LiBe⁶⁺ at a bond length of 2.5, lowest π state: bounding the mean distance from the nucleus of charge 4 from both sides by a moment bootstrap

An electron moves around two fixed nuclei on the z axis: A, of charge 4, at z = −1.25, and B, of charge 3, at z = 1.25. Its distances are a from A and b from B. E is the lowest level with angular momentum 1 about the z axis. In atomic units, without the constant Coulomb energy between A and B,
  H = −∇²/2 + V, with V = −4/a − 3/b.
Take it as known from a trial state that E ≤ −3.19627. The trial state's other means are not bounds, however. The task is to bound the mean distance from the nucleus of charge 4 in the exact state, without a basis set.

Use the prolate spheroidal coordinates λ = 2(a + b)/5 and μ = 2(a − b)/5, and let p = λ² − μ², so that λ ≥ 1, −1 ≤ μ ≤ 1 and V = 4μ/(5p) − 28λ/(5p). The lowest state is unique and has no nodes beyond those that its symmetry forces, so it is χ times a function of λ and μ, where χ = x + iy. As ∇²χ = 0, ∇²(χf) = χΔf, where Δf = ∇²f + 2∇χ·∇f/χ. Then
  |∇λ|² = 16(λ² − 1)/(25p), |∇μ|² = 16(1 − μ²)/(25p), ∇λ·∇μ = 0, Δλ = 64λ/(25p), Δμ = −64μ/(25p).
The quantity to bound is the mean of O = 5λ/4 + 5μ/4. In the trial state, which comes from a large variational calculation, this mean is about 1.32 (computed).

Let ψ be the lowest state, ⟨X⟩ the mean of X with weight |ψ|², and g = ∇ ln(ψ/χ). For any function f, ⟨f(H − E)⟩ = 0, which after integrating by parts reads
  ⟨f|g|²/2 + f(V − E) − Δf/4⟩ = 0.
For any vector field Y, integrating by parts gives
  ⟨Y·g + div Y/2⟩ = 0,
where div includes the weight |χ|², so that div(h∇v) = ∇h·∇v + hΔv. Here Y and ∇f must stay bounded near the charges, have no jumps, and grow at most like a power, so that no boundary term is left. The bootstrap keeps a few of these identities, forgets that they come from a wave function, and allows any probability distribution of the configuration and of g that satisfies them. The bound is the most extreme mean of any allowed distribution. An identity that this distribution already satisfies can't improve it alone. One that it violates may not either, if other distributions tie with it. To prove a bound, add the identities with multipliers, so that f and Y become sums. Completing the square in g gives
  ⟨f(V − E) − Δf/4 + div Y/2 − |Y|²/(2f)⟩ ≤ 0, provided that f ≥ 0.
As f ≥ 0, this stays true with E raised to −3.19627. Call the function in these brackets U. Then if O + U ≥ C everywhere, ⟨O⟩ ≥ C, and if O − U ≤ C everywhere, ⟨O⟩ ≤ C. “Proved” means that this was verified rigorously for all configurations by Bernstein subdivision. Proved bounds are rounded outwards. Limits are for ε → 0⁺, and a vanishing probability can still add to a mean that is large there. The distributions are rounded, so they meet even the kept identities only to within about 3% of their terms.

Each round scans a list of 26 simple identities for single additions, taking each f with its matching Y. It also looks for groups, by adding all the identities up to some degree and, if they gain, dropping the least useful in turn. It sets aside additions that gain too little, are numerically doubtful, or would bring more than 6 new identities or 14 in all. Of the rest it keeps the one with the largest estimate of ln(old gap/new gap)/(n + 1), even if another has a better bound. Here n is the number of identities added, and the gap is to the trial state's mean of O. Any other additions shown are picked afterwards, and only if their bounds are worse and don't nearly tie. The tests on the distributions also come afterwards, and play no part in the choice.

First the lower bound. Start with (1) and (2):
  (1) f = 1: ⟨|g|²⟩/2 + 4⟨μ/p⟩/5 − 28⟨λ/p⟩/5 − E = 0.
  (2) Y = ∇λ: ⟨∇λ·g⟩ + 32⟨λ/p⟩/25 = 0.
With f = 0.008 and Y = 0.07∇λ, ⟨O⟩ ≥ 0.15 is proved.
The allowed distribution with the smallest ⟨O⟩ is about this one (computed), which no wave function has:
  probability 1 at λ = 1.12, μ = −1 (on the axis, 0.15 from A), with g = −8.75∇λ

Round 1. Some of the candidate identities, tested on this distribution with E = −3.19627:
  (3) Y = ∇μ: ⟨∇μ·g⟩ − 32⟨μ/p⟩/25 = 0.
    Here the left side is 0 + 5.03 ≈ 5.03.
  (4) Y = μ∇λ: ⟨μ∇λ·g⟩ + 32⟨λμ/p⟩/25 = 0.
    Here the left side is 5.60 − 5.64 ≈ −0.04.
  (5) Y = λμ∇μ: ⟨λμ∇μ·g⟩ + 8⟨λ/p⟩/25 − 8⟨λμ²/p⟩/5 = 0.
    Here the left side is 0 + 1.41 − 7.04 ≈ −5.63.
Adding identities to those kept so far would give (computed):
  (3): ⟨O⟩ ≥ 0.34
  (4): no gain (meaning under about 1% of what is left to gain)
  (5): ⟨O⟩ ≥ 0.67
Keep (5). With f = 0.26 and Y = ∇λ − 0.8λμ∇μ, ⟨O⟩ ≥ 0.66 is proved.
The allowed distribution with the smallest ⟨O⟩ is about this one (computed), which no wave function has:
  probability 1 at λ = 1.29, μ = −0.76 (0.66 from A), with g = −3.85∇λ − 3.02∇μ

Round 2. Some of the candidate identities, tested on this distribution with E = −3.19627:
  (4) as above.
    Here the left side is 1.14 − 1.16 ≈ −0.02.
  (6) Y = μ∇μ: ⟨μ∇μ·g⟩ + 8⟨1/p⟩/25 − 8⟨μ²/p⟩/5 = 0.
    Here the left side is 0.571 + 0.295 − 0.851 ≈ 0.015.
  (7) f = μ: ⟨μ|g|²⟩/2 + 16⟨μ/p⟩/25 − 28⟨λμ/p⟩/5 + 4⟨μ²/p⟩/5 − E⟨μ⟩ = 0.
    Here the left side is −3.07 − 0.45 + 5.05 + 0.43 − 2.43 ≈ −0.47.
  (8) f = λ: ⟨λ|g|²⟩/2 − 16⟨λ/p⟩/25 − 28⟨λ²/p⟩/5 + 4⟨λμ/p⟩/5 − E⟨λ⟩ = 0.
    Here the left side is 5.20 − 0.76 − 8.58 − 0.72 + 4.12 ≈ −0.74.
  (9) Y = λ∇μ: ⟨λ∇μ·g⟩ − 32⟨λμ/p⟩/25 = 0.
    Here the left side is −0.97 + 1.16 ≈ 0.19.
  (10) Y = λ∇λ: ⟨λ∇λ·g⟩ + 8⟨λ²/p⟩/5 − 8⟨1/p⟩/25 = 0.
    Here the left side is −1.94 + 2.45 − 0.29 ≈ 0.22.
  (3) as above.
    Here the left side is −0.751 + 0.895 ≈ 0.144.
Adding identities to those kept so far would give (computed):
  (4): no gain
  (6): no gain
  (4), (6), (7), (8), (9) and (10): ⟨O⟩ ≥ 1.16
  (3): ⟨O⟩ ≥ 0.75
Keep (4), (6), (7), (8), (9) and (10). Leaving one of them out would give, for example (computed):
  (4), (6), (7), (8) and (9) alone: ⟨O⟩ ≥ 1.05
  (4), (6), (7), (8) and (10) alone: ⟨O⟩ ≥ 0.82
With f = 1.478 + 0.41λ − 1.55μ and Y = (3.97 + 1.8λ − 4.2μ)∇λ + (2.6λ − 4.5μ + 0.17λμ)∇μ, ⟨O⟩ ≥ 1.155 is proved.
The allowed distribution with the smallest ⟨O⟩ is about this one (computed), which no wave function has:
  probability 0.541 at λ = 1.41, μ = −0.52 (1.1 from A), with g = −3.04∇λ − 2.05∇μ
  probability 0.31 at λ = 1.4, μ = −0.73 (0.84 from A), with g = −3∇λ − 2.12∇μ
  probability 0.063 at λ = 1.38, μ = −1 (on the axis, 0.48 from A), with g = −2.96∇λ − 2.19∇μ
  probability 0.058 at λ = 1, μ = 0.5 (between A and B, 0.63 from B), with g = −3.3∇λ − 0.39∇μ
  probability 0.028 at λ = 2.5, μ = 1 (on the axis, 1.9 from B), with g = −4.48∇λ − 2.54∇μ
  probability 0.03ε at λ = 1/ε + 1, μ = 1 (far away, on the axis, on the side of B), with g = −4.39∇λ − 6.76∇μ

Round 3. Some of the candidate identities, tested on this distribution with E = −3.19627:
  (3) as above.
    Here the left side is −0.454 + 0.445 ≈ −0.009.
  (11) f = λ²: ⟨λ²|g|²⟩/2 + 8⟨1/p⟩/25 − 8⟨λ²/p⟩/5 − 28⟨λ³/p⟩/5 + 4⟨λ²μ/p⟩/5 − E⟨λ²⟩ = 0.
    Here the left side tends to +∞.
  (12) f = λμ: ⟨λμ|g|²⟩/2 + 4⟨λμ²/p⟩/5 − 28⟨λ²μ/p⟩/5 − E⟨λμ⟩ = 0.
    Here the left side is −1.27 + 0.33 + 3.90 − 2.15 ≈ 0.81.
  (13) Y = μ²∇λ: ⟨μ²∇λ·g⟩ + 32⟨λμ²/p⟩/25 = 0.
    Here the left side is −0.577 + 0.526 ≈ −0.051.
  (14) Y = λμ∇λ: ⟨λμ∇λ·g⟩ + 8⟨λ²μ/p⟩/5 − 8⟨μ/p⟩/25 = 0.
    Here the left side is 0.73 − 1.12 + 0.11 ≈ −0.28.
Adding identities to those kept so far would give (computed):
  (3), (11) and (12): ⟨O⟩ ≥ 1.262
  (13): ⟨O⟩ ≥ 1.171
  (3): ⟨O⟩ ≥ 1.169
  (12) and (14): ⟨O⟩ ≥ 1.186
Keep (3), (11) and (12). Leaving one of them out would give, for example (computed):
  (3) and (11) alone: ⟨O⟩ ≥ 1.202
  (3) and (12) alone: ⟨O⟩ ≥ 1.169
With f = 4.494 − 1.07λ − 2.818μ + 0.16λ² + 0.2λμ and Y = (10.64 − 0.6λ − 6.4μ)∇λ + (4.5 + 0.2λ − 9μ + 0.9λμ)∇μ, ⟨O⟩ ≥ 1.259 is proved.
The allowed distribution with the smallest ⟨O⟩ is about this one (computed), which no wave function has:
  probability 0.556 at λ = 1.5, μ = −0.5 (1.3 from A), with g = −2.87∇λ − 1.91∇μ
  probability 0.22 at λ = 1.2, μ = −0.78 (0.53 from A), with g = −2.74∇λ − 2∇μ
  probability 0.089 at λ = 2.3, μ = −1 (on the axis, 1.6 from A), with g = −2.99∇λ − 2.27∇μ
  probability 0.085 at λ = 1.51, μ = 0.36 (1.4 from B), with g = −3.18∇λ − 0.88∇μ
  probability 0.042 at λ = 1, μ = 0.42 (between A and B, 0.73 from B), with g = −2.96∇λ − 0.52∇μ
  probability 0.008 at λ = 2.2, μ = 1 (on the axis, 1.5 from B), with g = −5.44∇λ + 3.88∇μ

Round 4. Some of the candidate identities, tested on this distribution with E = −3.19627:
  (15) Y = λ³∇μ: ⟨λ³∇μ·g⟩ − 32⟨λ³μ/p⟩/25 = 0.
    Here the left side is −1.17 + 1.26 ≈ 0.09.
  (16) f = μ²: ⟨μ²|g|²⟩/2 − 8⟨1/p⟩/25 + 8⟨μ²/p⟩/5 − 28⟨λμ²/p⟩/5 + 4⟨μ³/p⟩/5 − E⟨μ²⟩ = 0.
    Here the left side is 0.89 − 0.21 + 0.43 − 2.05 − 0.14 + 1.24 ≈ 0.16.
  (13) as above.
    Here the left side is −0.495 + 0.469 ≈ −0.026.
  (14) as above.
    Here the left side is 0.94 − 1.05 + 0.11 ≈ 0.00.
Adding identities to those kept so far would give (computed):
  (15): ⟨O⟩ ≥ 1.272
  (13) and (16): ⟨O⟩ ≥ 1.269
  (14): no gain
Keep (15). With f = 4.487 − 1.32λ − 2.855μ + 0.17λ² + 0.31λμ and Y = (10.695 − 1.4λ − 6.03μ)∇λ + (6 − 1.7λ − 9.3μ + 1.54λμ + 0.25λ³)∇μ, ⟨O⟩ ≥ 1.27 is proved.

Now the upper bound. Start with (1) and (2).
No bound is found with these alone, so the search first adds (6) and (8).
With f = 2.2 + 0.5λ and Y = 8∇λ − 7μ∇μ, ⟨O⟩ ≤ 2.15 is proved.
The allowed distribution with the largest ⟨O⟩ is about this one (computed), which no wave function has:
  probability 0.63 at λ = 1.77, μ = 0.6 (1.5 from B), with g = −2.59∇λ + 1.36∇μ
  probability 0.37 at λ = 1.21, μ = −0.7 (0.64 from A), with g = −2.85∇λ − 1.75∇μ

Round 1. Some of the candidate identities, tested on this distribution with E = −3.19627:
  (7) as above.
    Here the left side is 0.222 − 0.083 + 0.450 + 0.214 + 0.380 ≈ 1.183.
  (4) as above.
    Here the left side is −0.257 − 0.103 ≈ −0.360.
  (10) as above.
    Here the left side is −1.81 + 2.03 − 0.19 ≈ 0.03.
  (3) as above.
    Here the left side is −0.090 + 0.166 ≈ 0.076.
  (13) as above.
    Here the left side is −0.447 + 0.474 ≈ 0.027.
Adding identities to those kept so far would give (computed):
  (4) and (7): ⟨O⟩ ≤ 1.84
  (3): ⟨O⟩ ≤ 2.08
  (13): ⟨O⟩ ≤ 2.10
  (7) and (10): ⟨O⟩ ≤ 1.71
  (4): ⟨O⟩ ≤ 1.93
Keep (7) and (10). Leaving one of them out would give, for example (computed):
  (10) alone: ⟨O⟩ ≤ 1.98
  (7) alone: ⟨O⟩ ≤ 1.86
With f = 1.12 + 0.86λ + 0.3μ and Y = (3.4 + 2λ)∇λ − 5μ∇μ, ⟨O⟩ ≤ 1.72 is proved.
The allowed distribution with the largest ⟨O⟩ is about this one (computed), which no wave function has:
  probability 0.49 at λ = 1.3, μ = −0.64 (0.83 from A), with g = −2.93∇λ − 1.56∇μ
  probability 0.24 at λ = 1.51, μ = 0.61 (1.1 from B), with g = −2.47∇λ + 1.17∇μ
  probability 0.17 at λ = 1.44, μ = 0.6 (1.1 from B), with g = −2.47∇λ + 1.18∇μ
  probability 0.1 at λ = 2.8, μ = −1 (on the axis, 2.3 from A), with g = −2.79∇λ − 1.55∇μ

Round 2. Some of the candidate identities, tested on this distribution with E = −3.19627:
  (9) as above.
    Here the left side is −0.135 + 0.202 ≈ 0.067.
  (3) as above.
    Here the left side is −0.118 + 0.158 ≈ 0.040.
  (4) as above.
    Here the left side is 0.239 − 0.202 ≈ 0.037.
  (17) Y = μ²∇μ: ⟨μ²∇μ·g⟩ + 16⟨μ/p⟩/25 − 48⟨μ³/p⟩/25 = 0.
    Here the left side is −0.053 − 0.079 + 0.125 ≈ −0.007.
Adding identities to those kept so far would give (computed):
  (9): ⟨O⟩ ≤ 1.70
  (3), (4) and (17): ⟨O⟩ ≤ 1.50
  (3): ⟨O⟩ ≤ 1.70
Keep (3), (4) and (17). Leaving one of them out would give, for example (computed):
  (3) and (4) alone: ⟨O⟩ ≤ 1.69
  (3) and (17) alone: ⟨O⟩ ≤ 1.65
With f = 2.19 + 0.52λ + 2.33μ and Y = (6.5 + 0.8λ + 5.8μ)∇λ + (1.8 − 4.8μ − 4.6μ²)∇μ, ⟨O⟩ ≤ 1.506 is proved.
The allowed distribution with the largest ⟨O⟩ is about this one (computed), which no wave function has:
  probability 0.539 at λ = 1.28, μ = −0.56 (0.90 from A), with g = −2.76∇λ − 1.96∇μ
  probability 0.24 at λ = 1.62, μ = 0.6 (1.3 from B), with g = −2.55∇λ + 0.62∇μ
  probability 0.2 at λ = 1.8, μ = −1 (on the axis, 1.0 from A), with g = −2.69∇λ − 2.51∇μ
  probability 0.021 at λ = 7, μ = −1 (on the axis, 7.5 from A), with g = −1.8∇λ − 0.571∇μ

Round 3. Some of the candidate identities, tested on this distribution with E = −3.19627:
  (9) as above.
    Here the left side is −0.405 + 0.451 ≈ 0.046.
  (11) as above.
    Here the left side is 5.1 + 0.2 − 2.0 − 11.1 − 0.4 + 10.2 ≈ 2.0.
  (18) Y = λ²∇λ: ⟨λ²∇λ·g⟩ + 48⟨λ³/p⟩/25 − 16⟨λ/p⟩/25 = 0.
    Here the left side is −3.79 + 3.79 − 0.55 ≈ −0.55.
  (19) Y = λ²μ∇μ: ⟨λ²μ∇μ·g⟩ + 8⟨λ²/p⟩/25 − 8⟨λ²μ²/p⟩/5 = 0.
    Here the left side is 0.364 + 0.402 − 0.992 ≈ −0.226.
  (20) Y = λ²∇μ: ⟨λ²∇μ·g⟩ − 32⟨λ²μ/p⟩/25 = 0.
    Here the left side is −0.503 + 0.662 ≈ 0.159.
Adding identities to those kept so far would give (computed):
  (9): ⟨O⟩ ≤ 1.475
  (11) and (18): ⟨O⟩ ≤ 1.486
  (19): ⟨O⟩ ≤ 1.448
  (20): ⟨O⟩ ≤ 1.462
Keep (19). With f = 1.997 + 1.015λ + 2.06μ and Y = (5.75 + 2.5λ + 5μ)∇λ + (2.4 − 4.9μ − 4.7μ² − 0.5λ²μ)∇μ, ⟨O⟩ ≤ 1.452 is proved.
One more round was tried, but did not end in a better proved bound.

Together, 1.27 ≤ ⟨O⟩ ≤ 1.452.